Casimir inequalities for the spin-(1, 5/2, 5/2, 1) Heisenberg chain of linear tetramers

Each cell n ∈ ℤ has spins aₙ, bₙ, cₙ and dₙ of lengths 1, 5/2, 5/2 and 1 (ħ = 1), and

H = Σₙ [4 (aₙ·bₙ + cₙ·dₙ) + bₙ·cₙ − 8 dₙ·aₙ₊₁].

Bound the ground-state energy per cell, e, in exact rationals by adding angular momenta.

Bounds and percentage ranges are rounded outwards (lower ends down, upper ends up). The gap and percentages come from the printed bounds.

Averaged over n, let x = ⟨aₙ·bₙ + cₙ·dₙ⟩/2, y = ⟨bₙ·cₙ⟩ and z = ⟨dₙ·aₙ₊₁⟩, so that e = 8x + y − 8z. A block here is two groups of spins, with one coupling inside each and one between them. The pairs in a group of total length A add up to [A(A + 1) − Σs(s + 1)]/2, and groups of lengths A ≥ B have a scalar product in [−B(A + 1), AB]. A block's lowest level, averaged over its images under the lattice's symmetries, is a linear inequality on the means, and a linear program combines these.

Single bonds give x ≥ −7/2, y ≥ −35/4 and z ≤ 1, so e ≥ −28 − 35/4 − 8 = −179/4 = −44.75.

Blocks of three spins:
- b₁·(a₁ + c₁) ≥ −5/2×(7/2 + 1), so x + y ≥ −45/4 (the last optimum had −49/4).
Then e = 7x + (x + y) − 8z ≥ −49/2 − 45/4 − 8 = −175/4 = −43.75. An optimal point is x = −7/2, y = −31/4, z = 1. Such blocks of four, five or six gain nothing in x, y and z alone.

All two-group blocks of up to six among seven consecutive spins (ordered a₁, b₁, c₁, d₁, a₂, …), with 15 unknowns, stay at −175/4.

From above, take products of blocks in which two groups at full length are coupled to their least total spin. The projection theorem gives the moments, and a bond between blocks has their product. Periods of 1 and 2 cells were searched.
- Single spins, repeated every two cells: point a₁, c₁, b₂, d₂ up and b₁, d₁, a₂, c₂ down. Then x = −5/2, y = −25/4 and z = 1, so e ≤ −137/4 = −34.25.
- Pairs, repeated every two cells: couple b₁ with a₁ to total spin 3/2, pointing up, so that ⟨a₁·b₁⟩ = −7/2, ⟨bᶻ₁⟩ = 21/10 and ⟨aᶻ₁⟩ = −3/5; likewise c₁ with d₁, pointing down; likewise b₂ with a₂, pointing down; likewise c₂ with d₂, pointing up. Then x = −7/2, y = −441/100 and z = 9/25, so e ≤ −3529/100 = −35.29.
- Up to five spins, repeated every two cells: couple c₁ + b₂ (spin 5) with d₁ + a₂ (spin 2) to total spin 3, pointing down, so that, for example, ⟨c₁·d₁⟩ = −3, ⟨cᶻ₁⟩ = −9/4 and ⟨dᶻ₁⟩ = 3/4; likewise c₂ + b₃ with d₂ + a₃, pointing up. Then x = −3, y = −81/16 and z = 1, so e ≤ −593/16 = −37.0625.

Numerically, weighted clusters of 6 spins certify e ≥ −40.816 (0.06 s for the best cluster tried), and a matrix-product state of bond dimension 32 certifies e ≤ −40.355 (2 s). The gap between the rational bounds −175/4 and −593/16 is 6.69, about 17% of |e| ≈ 40.355. By the numerical bounds, the rational lower bound's own error is 43 to 51% of that gap.

The matrix-product state has x = −3.2844, y = −7.1501 and z = 0.8662 (uncertified). Its excess over −175/4 is the sum of each inequality's slack times its multiplier:

inequality | slack | multiplier | product
x ≥ −7/2 | 0.2156 | 7 | 1.5092
x + y ≥ −45/4 | 0.8155 | 1 | 0.8155
z ≤ 1 | 0.1338 | 8 | 1.0704

These products, from the rounded means, add up to 3.3951.